A particle in a convex octagon

The vertices are A(0, 0), B(4, 0), C(6, 1), D(7, 2), E(7, 3), F(5, 4), G(4, 4) and H(0, 1). Bound the lowest eigenvalue λ of the continuum −∇² with hard walls.

Bounds are rounded outwards (lower ones down, upper ones up), and mean energies are rounded up. Gaps and errors come from the printed bounds.

Each side has a linear function d that vanishes on it, and a point's distance from it is d/|∇d|.

side | function | length | value at (4, 2) | length/distance
AB | d₁ = y | 4 | 2 | 2
BC | d₂ = 2y + 4 − x | √5 | 4 | 5/4
CD | d₃ = y + 5 − x | √2 | 3 | 2/3
DE | d₄ = 7 − x | 1 | 3 | 1/3
EF | d₅ = 13 − x − 2y | √5 | 5 | 1
FG | d₆ = 4 − y | 1 | 2 | 1/2
GH | d₇ = 3x + 4 − 4y | 5 | 8 | 25/8
HA | d₈ = x | 1 | 4 | 1/4

The area is S = 18.5, the perimeter P = 17.8863, and the last column adds up to Q = 9.1250. As 3d₂ + 2d₆ + d₇ = 24, the inradius is R ≤ 24/(3√5 + 2 + 5) ≤ 1.751. With j = 2.4048255… the first zero of J₀, the classical inequalities for convex regions give:

name | inequality | bound
Hersch | λ ≥ (π/2R)² | 0.8047
Makai | λ ≥ (πP/4S)² | 0.5766
Faber–Krahn | λ ≥ πj²/S | 0.9820
Pólya–Szegő | λ ≤ j²Q/2S | 1.427
Pólya | λ ≤ (πP/2S)² | 2.307

Next, |∇ψ|² = (1/13)(2∂xψ + 3∂yψ)² + (1/13)(3∂xψ − 2∂yψ)². The longest chords in these directions are (4/3)×(2, 3) (between G and (4/3, 0)) and (18/17)×(3, −2) (between C and (48/17, 53/17)). On a chord t×v, the squared derivative along v costs at least π²/t², so λ ≥ π²(9/208 + 289/4212) ≥ 1.104.

Barta's bound is the infimum of −∇²φ/φ for a positive φ. With φ = d₁^0.5 d₂^0.5 d₃^0.5 d₄^0.2 d₅^0.6 d₆^0.2 d₇^0.8 d₈^0.4 that ratio is

0.25/d₁² + 1.25/d₂² + 0.5/d₃² + 0.16/d₄² + 1.2/d₅² + 0.16/d₆² + 4/d₇² + 0.24/d₈² − 1/(d₁d₂) − 0.5/(d₁d₃) + 1.2/(d₁d₅) + 0.2/(d₁d₆) + 3.2/(d₁d₇) − 1.5/(d₂d₃) − 0.2/(d₂d₄) + 1.8/(d₂d₅) + 0.4/(d₂d₆) + 8.8/(d₂d₇) + 0.4/(d₂d₈) − 0.2/(d₃d₄) + 0.6/(d₃d₅) + 0.2/(d₃d₆) + 5.6/(d₃d₇) + 0.4/(d₃d₈) − 0.24/(d₄d₅) + 0.96/(d₄d₇) + 0.16/(d₄d₈) − 0.48/(d₅d₆) − 4.8/(d₅d₇) + 0.48/(d₅d₈) − 1.28/(d₆d₇) − 1.92/(d₇d₈).

Exact Bernstein coefficients on 23 triangles show it to be at least 0.902. At (4.2, 1.8), where d = (1.8, 3.4, 2.6, 2.8, 5.2, 2.2, 9.4, 4.2), it is 0.9040. This bound is below Faber–Krahn's.

Crouzeix–Raviart elements prove λ₂ ≥ 2.29, so Temple's bound is mean − variance/(2.29 − mean). The trial states are d₁d₂d₃d₄d₅d₆d₇d₈ times a polynomial. The mean energy and variance below belong to the polynomial that is best for Temple, and Rayleigh's upper bound has its own.

degree | terms | mean | variance | Temple | Rayleigh | gap/Rayleigh | time
0 | 1 | 1.728 | 1.21 | no bound | 1.728 | – | 7 ms
1 | 3 | 1.523 | 1.155 | 0.017 | 1.464 | 99% | 8 ms
2 | 6 | 1.5252 | 0.9566 | 0.274 | 1.370 | 80% | 10 ms
4 | 15 | 1.555 | 0.742 | 0.545 | 1.300 | 58% | 20 ms
6 | 28 | 1.547 | 0.628 | 0.701 | 1.280 | 45% | 30 ms
8 | 45 | 1.530 | 0.541 | 0.818 | 1.2729 | 36% | 50 ms

Lehmann–Goerisch with 991 quintic finite-element functions gives 1.268333 ≤ λ ≤ 1.268335. Measured from the latter, Temple's error at degree 8 is about 99 times Rayleigh's. At C, with 161.6°, ψ grows as r^1.11, but these polynomials as r².